Entropy of a three-state model with anisotropic exclusions on the square lattice

Each site of the infinite square lattice is in one of the states a, b, c. Neighbours along x must form one of the pairs ab, ac, and neighbours along y may not form the pairs ab or bb, in either order. All allowed configurations have weight 1. Bound κ = lim Z^(1/N), where Z sums these weights on a rectangle of N sites with free boundaries. The entropy per site is ln κ.

Bounds are rounded outwards (lower ones down, upper ones up), and the gaps between them come from the printed numbers.

Let λₙ and μₙ be the growth factors of Z per row on an open strip and on a cylinder, with rows of n sites along y. Building Z column by column instead uses a matrix S that is symmetric, because the weights are mirror symmetric. Rayleigh's principle for S, with half of a strip as trial vector, gives κ^(n−m) ≥ λₙ/λₘ for odd m < n, and tr Sⁿ gives κⁿ ≤ μₙ for even n (Calkin–Wilf).

Each growth factor is the top eigenvalue of a transfer matrix T. Rows equivalent under spatial symmetry form one class, as do those joined by a slash, which continue alike. Entry (i, j) sums the weights of all rows of class j that can follow one of class i. Rows that are forbidden, or that nothing can follow, are left out.

Strip of 1, on a, b, c: T = [0 1 1; 1 0 0; 1 0 0] has the characteristic factor x² − 2, so λ₁ = √2 ≈ 1.4142.
Strip of 2, on aa, ac, bc/cc: T = [0 0 3; 0 1 0; 1 0 0] has the characteristic factor x² − 3, so λ₂ = √3 ≈ 1.7321. Closing it changes nothing, so μ₂ = λ₂.
Strip of 3, on aaa, aac, aca, acb/acc, bcb/bcc/cbc/ccc, cac: T = [0 0 0 0 5 0; 0 0 0 2 0 0; 0 0 0 0 0 1; 0 1 0 0 0 0; 1 0 0 0 0 0; 0 0 1 0 0 0] has the characteristic factor x² − 5, so λ₃ = √5 ≈ 2.2361.
Cylinder of 3, on aaa, aac, acc, bcc/ccc: T = [0 0 0 4; 0 0 1 0; 0 1 0 0; 1 0 0 0], so μ₃ = 2.
Strip of 4, on aaaa, aaac, aaca, aacb/aacc, acac, acbc/accb/accc, acca, bcac/cacc, bcbc/bccb/bccc/cbcc/cccc, caac: T = [0 0 0 0 0 0 0 0 8 0; 0 0 0 0 0 3 0 0 0 0; 0 0 0 0 0 0 0 2 0 0; 0 0 0 2 0 0 0 0 0 0; 0 0 0 0 1 0 0 0 0 0; 0 1 0 0 0 0 0 0 0 0; 0 0 0 0 0 0 0 0 0 1; 0 0 1 0 0 0 0 0 0 0; 1 0 0 0 0 0 0 0 0 0; 0 0 0 0 0 0 1 0 0 0] has the characteristic factor x² − 8, so λ₄ = 2√2 ≈ 2.8284.
Cylinder of 4, on aaaa, aaac, aacc, acac, acbc/accc, bcbc/bccc/cccc: T = [0 0 0 0 0 7; 0 0 0 0 2 0; 0 0 1 0 0 0; 0 0 0 1 0 0; 0 1 0 0 0 0; 1 0 0 0 0 0] has the characteristic factor x² − 7, so μ₄ = √7 ≈ 2.6458.
Cylinder of 6, on aaaaaa, aaaaac, aaaacc, aaacac, aaacbc/aaaccc, aacaac, aacacc, aacbcc/aacccc, acacac, acacbc/acaccc, acbcbc/acbccc/accbcc/accccc, accacc, bcbcbc/bcbccc/bccbcc/bccccc/cccccc: T = [0 0 0 0 0 0 0 0 0 0 0 0 18; 0 0 0 0 0 0 0 0 0 0 5 0 0; 0 0 0 0 0 0 0 3 0 0 0 0 0; 0 0 0 0 0 0 0 0 0 2 0 0 0; 0 0 0 0 2 0 0 0 0 0 0 0 0; 0 0 0 0 0 0 0 0 0 0 0 1 0; 0 0 0 0 0 0 1 0 0 0 0 0 0; 0 0 1 0 0 0 0 0 0 0 0 0 0; 0 0 0 0 0 0 0 0 1 0 0 0 0; 0 0 0 1 0 0 0 0 0 0 0 0 0; 0 1 0 0 0 0 0 0 0 0 0 0 0; 0 0 0 0 0 1 0 0 0 0 0 0 0; 1 0 0 0 0 0 0 0 0 0 0 0 0] has the characteristic factor x² − 18, so μ₆ = 3√2 ≈ 4.2426.

Each eigenvalue lies between a Rayleigh quotient and the largest ratio (Tv)ᵢ/vᵢ of a positive vector (Collatz–Wielandt), and what follows uses those enclosures unrounded, or the exact values. The table takes the best m, and gives the least gap so far in ln κ over the entropy, Δ ≈ 0.241 per site.
n | m | κ ≥ | κ ≤ | gap/Δ | time
2 | 1 | 1.2247 | 1.3161 | 30% | <0.01 s
3 | 1 | 1.2574 | – | 19% | <0.01 s
4 | 3 | 1.2649 | 1.2754 | 3.4% | <0.01 s
5 | 3 | 1.2698 | – | 1.8% | <0.01 s
6 | 5 | 1.2709 | 1.2724 | 0.49% | <0.01 s
7 | 5 | 1.27169 | – | 0.23% | <0.01 s
8 | 7 | 1.27186 | 1.27206 | 0.065% | 0.08 s
9 | 7 | 1.271972 | – | 0.029% | 0.08 s
10 | 9 | 1.271997 | 1.272024 | 0.0088% | 2 s
11 | 9 | 1.272012 | – | 0.0039% | 2 s
12 | 11 | 1.2720164 | 1.2720202 | 0.0012% | 15 s

Parity matters here: λ₃/λ₂ = 1.291 exceeds κ and μ₃^(1/3) = 1.260 is below κ. The trial vector may also weight the states a, b, c along each side of the strip: (5, 2, 3) lifts √(λ₃/λ₁) from 1.25743 to 1.27169, and (5, 2, 3) lifts √(λ₅/λ₃) from 1.269823 to 1.271972. Strips and cylinders with rows along x give 1.255 ≤ κ ≤ 1.279 up to n = 8.

Altogether 0.2406033 ≤ ln κ ≤ 0.2406064. With activities exp(∓0.005) for state a, μ₁₂ gives κ ≤ 1.2688441 and κ ≤ 1.2752042. By convexity, with κ ≥ 1.2720164, its share ρ of the sites obeys 0.4994 ≤ ρ ≤ 0.5006.